Handy–Bessis bounds for the well 2 exp(3x) − exp(2x) + exp(−x)

A particle on the whole line has H = p² + V, with V = 2 exp(3x) − exp(2x) + exp(−x) and ħ = 2m = 1. Bound the lowest level, E₀.

Bounds, including derived ones, are rounded outwards (lower ones down, upper ones up). Widths and widening factors come from the printed numbers.

In z = eˣ the potential is 2z³ − z² + z⁻¹, and a prime is d/dx = z d/dz. The lowest state has no node, so μₜ = ∫zᵗψ dx are the moments of a positive measure. For a test function h, (H − E)h = R with
  R = −h″ + (2z³ − z² + z⁻¹ − E)h.
At E = E₀, ∫Rψ dx = 0. Taking h = zᵗ for any integer t gives
  2μₜ₊₃ − μₜ₊₂ − [t² + E]μₜ + μₜ₋₁ = 0
With μ₀ = 1, in terms of E, μ₁, μ₋₁ and μ₂,
  μ₃ = 0.5E − 0.5μ₋₁ + 0.5μ₂
  μ₋₂ = μ₁ + μ₋₁ + Eμ₋₁ − 2μ₂
  μ₄ = −0.5 + 0.25E + 0.5μ₁ + 0.5Eμ₁ − 0.25μ₋₁ + 0.25μ₂
  μ₋₃ = 1 + 2μ₁ + Eμ₁ + 4μ₋₁ + 5Eμ₋₁ + E²μ₋₁ − 8μ₂ − 2Eμ₂

Their Hankel matrix must be positive, also when weighted by z. Where that fails, some h has R > 0, which the integral above forbids at E₀. At E = 2.6,
  h = 40000z² − 200000z + 300000 − 58000z⁻¹ + 5000z⁻² − 100z⁻³ + z⁻⁴
  h″ = 160000z² − 200000z − 58000z⁻¹ + 20000z⁻² − 900z⁻³ + 16z⁻⁴
  R = 80000z⁵ − 440000z⁴ + 800000z³ − 680000z² + 828000z − 985200 + 508902z⁻¹ − 91001z⁻² + 6160z⁻³ − 118.6z⁻⁴ + z⁻⁵
R is positive for z > 0, with minimum 1500 at z ≈ 0.737. As h > 0 too, the local energy E + R/h exceeds E, and E₀ > 2.6 (Barta).
At E = 5.4,
  h = 100000z³ − 900000z² + 3000000z − 3600000 + 870000z⁻¹ − 86000z⁻² + 4300z⁻³ − 100z⁻⁴ + z⁻⁵
  h″ = 900000z³ − 3600000z² + 3000000z + 870000z⁻¹ − 344000z⁻² + 38700z⁻³ − 1600z⁻⁴ + 25z⁻⁵
  R = 200000z⁶ − 1900000z⁵ + 6900000z⁴ − 11640000z³ + 13900000z² − 21142000z + 22534600 − 9172500z⁻¹ + 1678502z⁻² − 147921z⁻³ + 6440z⁻⁴ − 130.4z⁻⁵ + z⁻⁶
R is positive for z > 0, with minimum 22000 at z ≈ 0.203. Here h changes sign at z ≈ 0.132 and 1.97. Kept only where h < 0, so that hR < 0, the test function is a trial state of energy below E, so E₀ < 5.4.
The table has the best bounds found as more moments are used, each with an exactly checked h. Diagonalization guides the search for E. The interval's width is relative to the first excitation energy, E₁ − E₀ ≈ 3.75.

moments | matrix size | E₀ | width | seconds
z⁻² to z² | 3 | ≥ 0.5 | — | 0.03
z⁻³ to z³ | 4 | ≥ 1.8 | — | 0.03
z⁻⁴ to z⁴ | 5 | ≥ 1.8 | — | 0.04
z⁻⁵ to z⁵ | 6 | [2.8, 41.2] | 10 | 0.08
z⁻⁶ to z⁶ | 7 | [2.8, 4.9] | 0.56 | 0.07
z⁻⁷ to z⁷ | 8 | [3.05, 4.6] | 0.41 | 0.06
z⁻⁸ to z⁸ | 9 | [3.22, 4.2] | 0.26 | 0.07
z⁻¹⁰ to z¹⁰ | 11 | [3.43, 3.69] | 0.069 | 0.1
z⁻¹² to z¹² | 13 | [3.493, 3.557] | 0.017 | 0.2
z⁻¹⁴ to z¹⁴ | 15 | [3.509, 3.530] | 0.0056 | 0.2
z⁻¹⁶ to z¹⁶ | 17 | [3.5147, 3.5211] | 0.0017 | 0.3

With moments from z⁻¹⁰ to z¹⁰: leaving out the matrix weighted by z widens the interval to [3.41, 3.77], by a factor of 1.4.

Let E* be the lowest level for V = 2 exp(3x) − 0.5 exp(2x) + exp(−x). With test functions h,
  R = −h″ + (2z³ − 0.5z² + z⁻¹ − E)h
  2μₜ₊₃ − 0.5μₜ₊₂ − [t² + E]μₜ + μₜ₋₁ = 0
  μ₃ = 0.5E − 0.5μ₋₁ + 0.25μ₂
  μ₋₂ = 0.5μ₁ + μ₋₁ + Eμ₋₁ − 2μ₂
  μ₄ = (−8 + 2E + 8μ₁ + 8Eμ₁ − 2μ₋₁ + μ₂)/16
At E = 3,
  h = 30000z² − 140000z + 196300 − 40300z⁻¹ + 3500z⁻² − 100z⁻³ + z⁻⁴
  h″ = 120000z² − 140000z − 40300z⁻¹ + 14000z⁻² − 900z⁻³ + 16z⁻⁴
  R = 60000z⁵ − 295000z⁴ + 462600z³ − 388750z² + 617150z − 730850 + 357552z⁻¹ − 64800.5z⁻² + 4700z⁻³ − 119z⁻⁴ + z⁻⁵
R is positive for z > 0, with minimum 230 at z ≈ 0.681. Also h > 0, so E* > 3.
Moments from z⁻¹⁶ to z¹⁶ put E* in [3.7596, 3.7674], and E* − E₀ in [0.2385, 0.2527].